Diamagnetism and the Landau bound combined

(a) A particle in the plane has H = Π² + V, where Π = p − A and ħ = 2m = 1. The field curl A is B = 3r/2 + 2, and V = r/2. Enclose its lowest energy E₀ over all angular momenta.
(b) As in (a), with B = 9r/2 + 2.

Bounds are rounded outwards (lower ones down, upper ones up). Gaps and percentages come from the rounded numbers as printed.

(a) As [Π₁, Π₂] = iB, Π² − B is a square. By the diamagnetic inequality also Π² ≥ div W − W² for any radial field W, with div W = W′ + W/r. Mixing them in shares θ and 1 − θ gives H ≥ U = V + θB + (1 − θ)(div W − W²).

θ = 1 has U = 2r + 2, and so E₀ ≥ 2.

θ = 0 with W = 1/2 has
  U = r/2 + (1/(2r) − 1/4) = r/2 − 1/4 + 1/(2r)
  r(U − 3/4) = r²/2 − r + 1/2 = (1/2)(r − 1)² ≥ 0
so E₀ ≥ 3/4 = 0.75.

θ = 9/10 with W = 2 has
  U = r/2 + (9/10)(3r/2 + 2) + (1/10)(2/r − 4) = 37r/20 + 7/5 + 1/(5r)
  r(U − 13/5) = 37r²/20 − 6r/5 + 1/5 = (9/5)(r − 1/3)² + r²/20 ≥ 0
so E₀ ≥ 13/5 = 2.6.

Upper bound. Take A azimuthal, of size r²/2 + r. Radial states see the potential r⁴/4 + r³ + r² + r/2. The state ψ = e^(−a²r²/2) has ⟨rⁿ⁺²⟩/⟨rⁿ⟩ = (n + 2)/(2a²) and ⟨r⟩ = √π/(2a), and kinetic energy a². So ⟨H⟩ = a² + 1/(2a⁴) + 3√π/(4a³) + 1/a² + √π/(4a), which has a minimum near a = 1.35, and a = 4/3 gives E₀ ≤ 16/9 + 81/512 + 81√π/256 + 9/16 + 3√π/16 < 3.392.

So 2.600 ≤ E₀ ≤ 3.392, a gap of 26% of ⟨Π²⟩ (3.05). Numerically (uncertified) E₀ ≈ 3.3845. On the same scale the lower bounds 2.000, 0.750 and 2.600 miss it by 45%, 86% and 26%, and the upper by 0.25%.

(b) θ = 1 has U = 5r + 2, and so E₀ ≥ 2.

θ = 0 with W = 1 has
  U = r/2 + (1/r − 1) = r/2 − 1 + 1/r
  r(U − 2/5) = r²/2 − 7r/5 + 1 = (1/2)(r − 7/5)² + 1/50 ≥ 0
so E₀ ≥ 2/5 = 0.4.

θ = 3/4 with W = 2 has
  U = r/2 + (3/4)(9r/2 + 2) + (1/4)(2/r − 4) = 31r/8 + 1/2 + 1/(2r)
  r(U − 13/4) = 31r²/8 − 11r/4 + 1/2 = (31/8)(r − 11/31)² + 3/248 ≥ 0
so E₀ ≥ 13/4 = 3.25.

Upper bound. Take A azimuthal, of size 3r²/2 + r. Radial states see the potential 9r⁴/4 + 3r³ + r² + r/2. The state ψ = e^(−a²r²/2) has ⟨rⁿ⁺²⟩/⟨rⁿ⟩ = (n + 2)/(2a²) and ⟨r⟩ = √π/(2a), and kinetic energy a². So ⟨H⟩ = a² + 9/(2a⁴) + 9√π/(4a³) + 1/a² + √π/(4a), which has a minimum near a = 1.69, and a = 5/3 gives E₀ ≤ 25/9 + 729/1250 + 243√π/500 + 9/25 + 3√π/20 < 4.85.

So 3.25 ≤ E₀ ≤ 4.85, a gap of 35% of ⟨Π²⟩ (4.55). Numerically (uncertified) E₀ ≈ 4.821. On the same scale the lower bounds 2.00, 0.40 and 3.25 miss it by 62%, 97% and 35%, and the upper by 0.64%.